Two electrons in a row of four wells, in one dimension

Two electrons (ħ = m = 1) move in the continuum on the whole line, in the potential v(x) = −3/cosh²(x + 3) − 3.5/cosh²(x + 1) − 4/cosh²(x − 1) − 4/cosh²(x − 3). They have the softened Coulomb repulsion w(r) = 1/√(r² + 0.0625). E is the lowest singlet, and E′ the lowest triplet.

Bounds, including those on v, orbital energies and Onsager's cost, are rounded outwards (lower ones down, upper ones up). Gaps come from the printed numbers.

Cutting the line at ±7 with Neumann conditions can only lower E, and v ≥ −0.006 outside. With one or two electrons out there, their repulsion dropped and the rest bounded as below, the energy is at least −3.784 − 0.006 = −3.790 or −2 × 0.006 = −0.012. So a lower bound for |x| < 7 holds on the whole line, up to −3.790.

Inside the cuts, orbitals 1 to 5 have energies of at least −3.784, −3.310, −2.987, −2.384, −1.769. Dropping w gives E ≥ −2 × 3.784 = −7.568.

Onsager: w is positive definite, so the two electrons with countercharges 0.1, 0.3, 0.5 and 0.4 at −3, −1, 1 and 3 have energy ≥ 0, self-terms included. In place of their repulsion, v gains 0.1w(|x + 3|) + 0.3w(|x + 1|) + 0.5w(|x − 1|) + 0.4w(|x − 3|), at a cost of ½(2 + 0.1² + 0.3² + 0.5² + 0.4²)w(0) + 0.38w(2) + 0.17w(4) + 0.04w(6) ≤ 5.258. The new levels inside the cuts give E ≥ −2 × 2.401 − 5.258 = −10.060, worse than dropping w.

A preliminary trial state gives E ≤ −6.68. Bazley's inequality w ≥ P[P(w + c)⁻¹P]⁻¹P − c holds for any projection P and shift c > 0. If P keeps the orbital products with energy under the cutoff −6.68 + c, all others stay at or above −6.68, and a finite matrix gives the bound. For the orbitals (1,1) alone, ⟨w⟩ ≈ 1.446 would become 1/0.6619 − 0.5 ≈ 1.011 at c = 0.5. The cutoff −6.18 keeps five singlets and gives −6.700. The best trial state's main configurations in the first eight orbitals have these uncertified weights.
orbitals | energy | in that matrix's lowest state | in the best trial state
(1,1) | −2 × 3.784 = −7.568 | 0.6128 | 0.5584
(1,3) | −3.784 − 2.987 = −6.771 | 0.2302 | 0.2553
(2,2) | −2 × 3.310 = −6.620 | 0.1250 | 0.1441
(1,2) | −3.784 − 3.310 = −7.094 | 0.0310 | 0.0363
(3,3) | −2 × 2.987 = −5.974 | left out | 0.0017
(2,5) | −3.310 − 1.769 = −5.079 | left out | 0.0009
(2,3) | −3.310 − 2.987 = −6.297 | 0.0010 | 0.0009
all others | – | under 0.0005 | 0.0024

Rayleigh–Ritz with walls at ±7 gives upper bounds, and gaps are relative to w's effect, 0.881.
c | cutoff | Neumann states | lower | upper | gap | time
0.5 | −6.18 | 5 | −6.700 | −6.675 | 2.8% | 30 ms
2 | −4.68 | 14 | −6.6907 | −6.6829 | 0.89% | 30 ms
5 | −1.68 | 46 | −6.6879 | −6.6857 | 0.25% | 30 ms
10 | 3.32 | 130 | −6.68720 | −6.68651 | 0.078% | 50 ms
30 | 23.32 | 456 | −6.686951 | −6.686892 | 0.0067% | 0.22 s
So −6.686951 ≤ E ≤ −6.686892. The trial state has ⟨w⟩ ≈ 0.510 and largest natural occupations 1.617, 0.320, 0.062, 0.001, with 0.07, 0.59, 0.72 and 0.62 electrons nearest to x = −3, −1, 1 and 3.

The same method encloses the other state.
state | bound without w (inside the cuts) | main orbitals and weight | lower | upper | minus E
lowest triplet | −7.094 | (1,2), 93% | −6.638697 | −6.638683 | [0.048195, 0.048268]

Other repulsions give:
w | E | E′ − E
0.1/√(r² + 0.0625) | [−7.42922, −7.42920] | [0.38682, 0.38685]
0.25/√(r² + 0.0625) | [−7.24714, −7.24708] | [0.27840, 0.27847]
0.5/√(r² + 0.0625) | [−7.00667, −7.00658] | [0.15457, 0.15467]
1.5/√(r² + 0.0625) | [−6.46387, −6.46383] | [0.01702, 0.01709]